The saturation field of the spin-½ Heisenberg J₁–J₂ chain with ring exchange

Each site n ∈ ℤ has a spin Sₙ of length ½ (ħ = 1), and

H = H₀ − h Sᶻ_total, with H₀ = Σₙ [Sₙ·Sₙ₊₁ + 0.5 Sₙ·Sₙ₊₂ + 0.2 R(Sₙ, Sₙ₊₁, Sₙ₊₃, Sₙ₊₂)],

where R is the cyclic permutation of four spins plus its inverse. Bracket h_sat, the least h at which the polarized state is a ground state.

Upper bounds are rounded up.

The polarized state has ⟨H₀⟩ = 1/4 + 0.5 × 1/4 + 0.2 × 2 = 0.775 per site. A magnon (one spin lowered by a step) of momentum k costs h + T(k), with T(k) = −3.1 + 1.8 cos k + 1.3 cos 2k.

With u = cos k, h + T = h + 2.6u² + 1.8u − 4.4. This is h at k = 0 and h − 3.6 at k = π. Over all k, the largest root in h occurs at cos k = −9/26. Below it a magnon lowers the energy, so h_sat ≥ h₁ = 245/52 ≈ 4.71154, where h + T = 2.6(u + 9/26)².

From above, H is the sum of the translates of

K = (1/3) (S₁·S₂ + S₂·S₃ + S₃·S₄) + (1/4) (S₁·S₃ + S₂·S₄) + (1/5) R(S₁, S₂, S₄, S₃) − h[(1/4) (Sᶻ₁ + Sᶻ₂ + Sᶻ₃ + Sᶻ₄)],

whose polarized state lies below all its states with 1, 2, 3 and 4 magnons beyond h ≈ 5.5333, 2.869, 1.844 and 0.000, so h_sat ≤ 5.534. Adding to K the best terms that cancel between translates gives 4.71154.

So 245/52 ≤ h_sat ≤ 4.71154, which is within 0.00001 of h₁. The upper bound comes from K with the best terms added, by a separate certificate that is not printed.

With coupling g on R(Sₙ, Sₙ₊₁, Sₙ₊₃, Sₙ₊₂), the cluster S₁…S₆ confirms each h₁ as h_sat to 0.00001:

g | h₁ | reached at
0.1 | 125/36 ≈ 3.4722 | cos k = −7/18
0.3 | 405/68 ≈ 5.9559 | cos k = −11/34
0.4 | 605/84 ≈ 7.2024 | cos k = −13/42
0.6 | 1125/116 ≈ 9.6983 | cos k = −17/58
0.8 | 1805/148 ≈ 12.1959 | k ≈ 0.592π